Slicing a valley into transverse oscillators

(a) A particle in two dimensions has H = −∇² + V with V = x²/2 + (x⁴/2 + 4)²y² (ħ²/2m = 1). E₀ is its lowest energy. Bound E₀ from below by solving for y at fixed x, and from above by a trial state.
(b) As in (a), with V = x² + (x⁴/2 + 4)²y².
(c) As in (a), with V = 2x² + (x⁴/2 + 4)²y².

Bounds are rounded outwards (lower ones down, upper ones up). Gaps and percentages come from the rounded numbers as printed.

(a) At fixed x the y oscillator has energy at least x⁴/2 + 4. So E₀ is at least the lowest level of a particle on the line, for which now V = x⁴/2 + x²/2 + 4. Its ground state is even, so work on x > 0. For real W(x), integrating ‖ψ′ + Wψ‖² by parts gives H = A†A + U, with A = d/dx + W and U = V + W′ − W² (W(0) = 0 leaves no boundary term). As A†A ≥ 0, E₀ ≥ inf U, and a number lies under U if the difference can be written with no negative term.

With W = ax, U = x⁴/2 + (1/2 − a²)x² + a + 4, and inf U is largest near a = 1.00. For W = x,
  W′ = 1 and W² = x²
  U = x⁴/2 − x²/2 + 5
  U − 39/8 = x⁴/2 − x²/2 + 1/8 = (1/2)(x² − 1/2)² ≥ 0
so E₀ ≥ 39/8 = 4.875.

With W = bx² + ax, U = (1/2 − b²)x⁴ − 2abx³ + (1/2 − a²)x² + 2bx + a + 4, and inf U is largest near a = 0.981 and b = 0.199. For W = 17x²/80 + 39x/40,
  W′ = 17x/40 + 39/40 and W² = 289x⁴/6400 + 663x³/1600 + 1521x²/1600
  U = 2911x⁴/6400 − 663x³/1600 − 721x²/1600 + 17x/40 + 199/40
  U − 199/40 = x(x − 1)²(2911x/6400 + 36303/97280) + (11881/97280)x(x − 71/109)² ≥ 0
so E₀ ≥ 199/40 = 4.975.

Upper bound, in the plane. Under ψ², let x and y be independent Gaussians with variances α and β, and means 0. The Gaussian has ⟨H⟩ = 1/(4α) + 1/(4β) + α/2 + β(105α⁴/4 + 12α² + 16), and α = 1/3 and β = 1/8 give E₀ ≤ 3/4 + 2 + 1/6 + 1907/864 = 4427/864 < 5.124.

So 4.975 ≤ E₀ ≤ 5.124, a gap of 2.9% of the zero-point energy. Numerically (uncertified) E₀ ≈ 5.0622. On the same scale the lower bounds 4.875 and 4.975 miss it by 3.7% and 1.7%, and the upper by 1.2%. The problem on the line has its level near 5.0542, so slicing causes 9.2% of the best lower bound's miss.

(b) At fixed x the y oscillator has energy at least x⁴/2 + 4. So E₀ is at least the lowest level of a particle on the line, for which now V = x⁴/2 + x² + 4.

With W = ax, U = x⁴/2 + (1 − a²)x² + a + 4, and inf U is largest near a = 1.19. For W = 5x/4,
  W′ = 5/4 and W² = 25x²/16
  U = x⁴/2 − 9x²/16 + 21/4
  U − 2607/512 = x⁴/2 − 9x²/16 + 81/512 = (1/2)(x² − 9/16)² ≥ 0
so E₀ ≥ 2607/512 > 5.091.

With W = bx² + ax, U = (1/2 − b²)x⁴ − 2abx³ + (1 − a²)x² + 2bx + a + 4, and inf U is largest near a = 1.18 and b = 0.164. For W = 7x²/40 + 47x/40,
  W′ = 7x/20 + 47/40 and W² = 49x⁴/1600 + 329x³/800 + 2209x²/1600
  U = 751x⁴/1600 − 329x³/800 − 609x²/1600 + 7x/20 + 207/40
  U − 207/40 = x(x − 1)²(751x/1600 + 8/55) + (1681/4400)x(x − 30/41)² ≥ 0
so E₀ ≥ 207/40 = 5.175.

Upper bound, in the plane. The Gaussian has ⟨H⟩ = 1/(4α) + 1/(4β) + α + β(105α⁴/4 + 12α² + 16), and α = 1/3 and β = 1/8 give E₀ ≤ 3/4 + 2 + 1/3 + 1907/864 = 4571/864 < 5.291.

So 5.175 ≤ E₀ ≤ 5.291, a gap of 2.2% of the zero-point energy. Numerically (uncertified) E₀ ≈ 5.2481. On the same scale the lower bounds 5.091 and 5.175 miss it by 3.0% and 1.4%, and the upper by 0.82%. The problem on the line has its level near 5.2419, so slicing causes 8.5% of the best lower bound's miss.

(c) At fixed x the y oscillator has energy at least x⁴/2 + 4. So E₀ is at least the lowest level of a particle on the line, for which now V = x⁴/2 + 2x² + 4.

With W = ax, U = x⁴/2 + (2 − a²)x² + a + 4, and inf U is largest near a = 1.53. For W = 3x/2,
  W′ = 3/2 and W² = 9x²/4
  U = x⁴/2 − x²/4 + 11/2
  U − 175/32 = x⁴/2 − x²/4 + 1/32 = (1/2)(x² − 1/4)² ≥ 0
so E₀ ≥ 175/32 > 5.468.

With W = bx² + ax, U = (1/2 − b²)x⁴ − 2abx³ + (2 − a²)x² + 2bx + a + 4, and inf U is largest near a = 1.52 and b = 0.121. For W = x²/8 + 38x/25,
  W′ = x/4 + 38/25 and W² = x⁴/64 + 19x³/50 + 1444x²/625
  U = 31x⁴/64 − 19x³/50 − 194x²/625 + x/4 + 138/25
  U − 138/25 = 31x⁴/64 − 19x³/50 − 194x²/625 + x/4 = x(x − 4/5)²(31x/64 + 25/64) + 7x³/1600 + 23x²/5000 ≥ 0
so E₀ ≥ 138/25 = 5.52.

Upper bound, in the plane. The Gaussian has ⟨H⟩ = 1/(4α) + 1/(4β) + 2α + β(105α⁴/4 + 12α² + 16), and α = 7/24 and β = 1/8 give E₀ ≤ 6/7 + 2 + 7/12 + 7613507/3538944 < 5.592.

So 5.520 ≤ E₀ ≤ 5.592, a gap of 1.3% of the zero-point energy. Numerically (uncertified) E₀ ≈ 5.5694. On the same scale the lower bounds 5.468 and 5.520 miss it by 1.8% and 0.89%, and the upper by 0.41%. The problem on the line has its level near 5.5652, so slicing causes 8.5% of the best lower bound's miss.